Bounds on He₄H₂⁸⁺ (line, R = 1.25 bohr) carried over from other molecules

Two electrons move in the continuum around fixed nuclei: He(1), H(1), He(2), He(3), He(4) and H(2) lie on a line in that order, with spacing R, where R = 1.25. In atomic units Ĥ = h₁ + h₂ + 1/r₁₂, with h = −∇²/2 − 2/r_He(1) − 1/r_H(1) − 2/r_He(2) − 2/r_He(3) − 2/r_He(4) − 1/r_H(2). Energies omit the nuclear repulsion, 3·2/1.25 + 2·4/1.25 + 2·2/2.5 + 2·4/2.5 + 2·2/3.75 + 4/3.75 + 1/5 + 4/5 + 2/6.25 ≈ 19.453. The point group is C∞v, of whose rotations about the z axis only multiples of 45° are used to sort the states. How well do certified results for other charges and sizes bound the energy E of its lowest singlet and triplet, with no new integral?

Bounds are rounded outwards (lower ones down, upper ones up), with L/κ and its weighted sum rounded down and the cost of missing charge up. Percentages come from the printed numbers.

Let another molecule have the certified lower bound L, and fit on some of these centres when enlarged κ times. Scaling gives κT − ΣZ/r + 1/r₁₂ ≥ L/κ with its charges Z, where T is the kinetic energy. From a library of solved molecules of comparable charge and size, a linear program picks some, with weights w that use no more repulsion than Ĥ has (Σw ≤ 1), and leave a share t = 1 − Σwκ ≥ 0 of T. If charges totalling z are missing once w is rounded down, they and tT are bounded like a hydrogenic atom, which costs z²/t for singlets and 5z²/(8t) for triplets. Then E is at least Σ wL/κ less that cost. Each row names a molecule, its charges and the centres that it is put on, and κ is the first two centres' distance here over that in the molecule (rounded up if irrational).

singlets of diatomics | L | κ | Z at He(1) | Z at H(1) | Z at He(2) | Z at He(3) | Z at He(4) | Z at H(2) | L/κ | w
C₂¹⁰⁺ (6, 6) on He(1), H(1) | −44.857 | 1.25/1.25 = 1 | 6 | 6 | 0 | 0 | 0 | 0 | −44.857 | 1/6
C₂¹⁰⁺ (6, 6) on He(2), He(3) | −44.857 | 1.25/1.25 = 1 | 0 | 0 | 6 | 6 | 0 | 0 | −44.857 | 1/18
C₂¹⁰⁺ (6, 6) on He(3), He(4) | −44.857 | 1.25/1.25 = 1 | 0 | 0 | 0 | 6 | 6 | 0 | −44.857 | 1/6
C₂¹⁰⁺ (6, 6) on He(4), H(2) | −44.857 | 1.25/1.25 = 1 | 0 | 0 | 0 | 0 | 6 | 6 | −44.857 | 1/18
N₂¹²⁺ (7, 7) on He(1), He(2) | −57.682 | 2.5/1.5 = 5/3 | 7 | 0 | 7 | 0 | 0 | 0 | −34.610 | 1/7
N₂¹²⁺ (7, 7) on He(2), He(4) | −57.682 | 2.5/1.5 = 5/3 | 0 | 0 | 7 | 0 | 7 | 0 | −34.610 | 2/21
N₂¹²⁺ (7, 7) on He(3), H(2) | −57.682 | 2.5/1.5 = 5/3 | 0 | 0 | 0 | 7 | 0 | 7 | −34.610 | 2/21
weighted sum |  | 1 | 2 | 1 | 2 | 2 | 2 | 1 | −31.4732 | 7/9

No charge is missing, so E ≥ −31.4732.

singlets of up to five centres | L | κ | Z at He(1) | Z at H(1) | Z at He(2) | Z at He(3) | Z at He(4) | Z at H(2) | L/κ | w
B₃¹³⁺ (5, 5, 5) on He(1), He(2), He(4) | −42.865 | 2.5/1 = 2.5 | 5 | 0 | 5 | 0 | 5 | 0 | −17.146 | 0.042
LiHe₂H⁶⁺ (3, 1, 2, 2) on He(1), H(1), He(3), He(4) | −11.037 | 1.25/1.25 = 1 | 3 | 1 | 0 | 2 | 2 | 0 | −11.037 | 0.043
Be₄¹⁴⁺ (4, 4, 4, 4) on He(1), H(1), He(3), He(4) | −35.017 | 1.25/0.8 = 1.5625 | 4 | 4 | 0 | 4 | 4 | 0 | −22.411 | 0.113
LiHe₂H⁶⁺ (3, 1, 2, 2) on He(1), H(1), He(2), He(3) | −9.972 | 1.25/2 = 0.625 | 3 | 1 | 2 | 2 | 0 | 0 | −15.956 | 0.173
LiHe₂H⁶⁺ (3, 1, 2, 2) on H(2), He(4), He(3), He(2) | −9.972 | 1.25/2 = 0.625 | 0 | 0 | 2 | 2 | 1 | 3 | −15.956 | 0.194
Be₄¹⁴⁺ (4, 4, 4, 4) on He(2), He(3), He(4), H(2) | −41.178 | 1.25/0.8 = 1.5625 | 0 | 0 | 4 | 4 | 4 | 4 | −26.354 | 0.098
He₃H₂⁶⁺ (2, 1, 2, 1, 2) on He(1), H(1), He(2), He(3), He(4) | −8.472 | 1.25/1.5 = 5/6 | 2 | 1 | 2 | 1 | 2 | 0 | −10.167 | 0.327
Be₂⁶⁺ (4, 4) on He(1), H(2) | −18.805 | 6.25/2.5 = 2.5 | 4 | 0 | 0 | 0 | 0 | 4 | −7.522 | 0.005
weighted sum |  | 0.9920625 | 1.984 | 0.995 | 1.99 | 1.991 | 1.988 | 0.994 | −15.5280 | 0.995

With z = 0.016 + 0.005 + 0.01 + 0.009 + 0.012 + 0.006 and t = 0.0079375, E ≥ −15.5280 − 0.4239 = −15.9519.

singlets of up to six centres | L | κ | Z at He(1) | Z at H(1) | Z at He(2) | Z at He(3) | Z at He(4) | Z at H(2) | L/κ | w
He₄H⁷⁺ (2, 2, 2, 1, 2) on He(4), He(3), He(2), H(1), He(1) | −11.787 | 1.25/1.25 = 1 | 2 | 1 | 2 | 2 | 2 | 0 | −11.787 | 0.5
He₅H⁹⁺ (2, 2, 2, 2, 1, 2) on H(2), He(4), He(3), He(2), H(1), He(1) | −13.462 | 1.25/1.25 = 1 | 2 | 1 | 2 | 2 | 2 | 2 | −13.462 | 0.5
weighted sum |  | 1 | 2 | 1 | 2 | 2 | 2 | 1 | −12.6245 | 1

No charge is missing, so E ≥ −12.6245. From above, the library's best singlet trial function for this shape, that of He₅H⁹⁺ (2, 2, 2, 2, 2, 1) on H(2), He(4), He(3), He(2), H(1), He(1), with κ = 1, has T ≤ 3.988, 1/r₁₂ ≤ 0.694 and Σ1/r ≥ 0.907 at H(2), 1.920 at He(4), 2.589 at He(3), 2.337 at He(2), 1.204 at H(1) and 0.638 at He(1), so E ≤ 3.988 + (0.694 − 0.907 − 2·1.920 − 2·2.589 − 2·2.337 − 1.204 − 2·0.638) ≤ −12.397.

triplets of diatomics | L | κ | Z at He(1) | Z at H(1) | Z at He(2) | Z at He(3) | Z at He(4) | Z at H(2) | L/κ | w
C₂¹⁰⁺ (6, 6) on He(1), H(1) | −44.837 | 1.25/1.25 = 1 | 6 | 6 | 0 | 0 | 0 | 0 | −44.837 | 1/6
C₂¹⁰⁺ (6, 6) on He(2), He(3) | −44.837 | 1.25/1.25 = 1 | 0 | 0 | 6 | 6 | 0 | 0 | −44.837 | 1/18
C₂¹⁰⁺ (6, 6) on He(3), He(4) | −44.837 | 1.25/1.25 = 1 | 0 | 0 | 0 | 6 | 6 | 0 | −44.837 | 1/6
C₂¹⁰⁺ (6, 6) on He(4), H(2) | −44.837 | 1.25/1.25 = 1 | 0 | 0 | 0 | 0 | 6 | 6 | −44.837 | 1/18
N₂¹²⁺ (7, 7) on He(1), He(2) | −57.681 | 2.5/1.5 = 5/3 | 7 | 0 | 7 | 0 | 0 | 0 | −34.609 | 1/7
N₂¹²⁺ (7, 7) on He(2), He(4) | −57.681 | 2.5/1.5 = 5/3 | 0 | 0 | 7 | 0 | 7 | 0 | −34.609 | 2/21
N₂¹²⁺ (7, 7) on He(3), H(2) | −57.681 | 2.5/1.5 = 5/3 | 0 | 0 | 0 | 7 | 0 | 7 | −34.609 | 2/21
weighted sum |  | 1 | 2 | 1 | 2 | 2 | 2 | 1 | −31.4639 | 7/9

No charge is missing, so E ≥ −31.4639.

triplets of up to five centres | L | κ | Z at He(1) | Z at H(1) | Z at He(2) | Z at He(3) | Z at He(4) | Z at H(2) | L/κ | w
BHeH⁶⁺ (2, 1, 5) on He(3), He(2), He(1) | −18.208 | 1.25/1 = 1.25 | 5 | 0 | 1 | 2 | 0 | 0 | −14.567 | 0.021
Be₄¹⁴⁺ (4, 4, 4, 4) on He(1), H(1), He(3), He(4) | −35.015 | 1.25/0.8 = 1.5625 | 4 | 4 | 0 | 4 | 4 | 0 | −22.410 | 0.099
LiHe₂H⁶⁺ (3, 1, 2, 2) on He(1), H(1), He(2), He(3) | −9.888 | 1.25/2 = 0.625 | 3 | 1 | 2 | 2 | 0 | 0 | −15.821 | 0.132
LiHe₂H⁶⁺ (3, 1, 2, 2) on H(2), He(4), He(3), He(2) | −9.888 | 1.25/2 = 0.625 | 0 | 0 | 2 | 2 | 1 | 3 | −15.821 | 0.111
Be₄¹⁴⁺ (4, 4, 4, 4) on He(2), He(3), He(4), H(2) | −39.963 | 1.25/0.8 = 1.5625 | 0 | 0 | 4 | 4 | 4 | 4 | −25.577 | 0.15
He₃H₂⁶⁺ (2, 1, 2, 1, 2) on He(1), H(1), He(2), He(3), He(4) | −8.359 | 1.25/1.5 = 5/6 | 2 | 1 | 2 | 1 | 2 | 0 | −10.031 | 0.42
BeH₄⁶⁺ (4, 1, 1, 1, 1) on He(1), H(1), He(2), He(3), He(4) | −12.842 | 1.25/1.5 = 5/6 | 4 | 1 | 1 | 1 | 1 | 0 | −15.411 | 0.048
Be₂⁶⁺ (4, 4) on He(1), H(2) | −18.805 | 6.25/2.5 = 2.5 | 4 | 0 | 0 | 0 | 0 | 4 | −7.522 | 0.015
weighted sum |  | 0.9946875 | 1.989 | 0.996 | 1.995 | 1.992 | 1.995 | 0.993 | −15.2712 | 0.996

With z = 0.011 + 0.004 + 0.005 + 0.008 + 0.005 + 0.007 and t = 0.0053125, E ≥ −15.2712 − 0.1883 = −15.4595.

triplets of up to six centres | L | κ | Z at He(1) | Z at H(1) | Z at He(2) | Z at He(3) | Z at He(4) | Z at H(2) | L/κ | w
He₄H⁷⁺ (2, 2, 2, 1, 2) on He(4), He(3), He(2), H(1), He(1) | −11.339 | 1.25/1.25 = 1 | 2 | 1 | 2 | 2 | 2 | 0 | −11.339 | 0.5
He₅H⁹⁺ (2, 2, 2, 2, 1, 2) on H(2), He(4), He(3), He(2), H(1), He(1) | −13.169 | 1.25/1.25 = 1 | 2 | 1 | 2 | 2 | 2 | 2 | −13.169 | 0.5
weighted sum |  | 1 | 2 | 1 | 2 | 2 | 2 | 1 | −12.2540 | 1

No charge is missing, so E ≥ −12.2540. From above, the library's best triplet trial function for this shape, that of He₅H⁹⁺ (2, 2, 2, 2, 2, 1) on H(2), He(4), He(3), He(2), H(1), He(1), with κ = 1, has T ≤ 4.388, 1/r₁₂ ≤ 0.472 and Σ1/r ≥ 1.013 at H(2), 2.111 at He(4), 2.131 at He(3), 2.303 at He(2), 1.363 at H(1) and 0.672 at He(1), so E ≤ 4.388 + (0.472 − 1.013 − 2·2.111 − 2·2.131 − 2·2.303 − 1.363 − 2·0.672) ≤ −11.950.

Solving this system directly shows the losses. In brackets is each bound's distance from the direct upper bound, relative to the ionization energy (the ion's ground energy, from a separate trial function, less this level's upper bound: −6.759 + 12.552 = 5.793 for ¹Σ⁺, −6.759 + 12.159 = 5.400 for ³Σ⁺):

spin | direct enclosure | direct, without electron repulsion | carried lower bounds | carried upper bound
singlet | [−12.55417, −12.55277] | −13.522 (17%) | −31.4732 (327%), −15.9519 (59%), −12.6245 (1.2%) | −12.397 (2.7%)
triplet | [−12.16138, −12.15991] | −12.735 (11%) | −31.4639 (357%), −15.4595 (61%), −12.2540 (1.7%) | −11.950 (3.9%)

The carried bounds alone put the triplet at least 0.1430 above the singlet.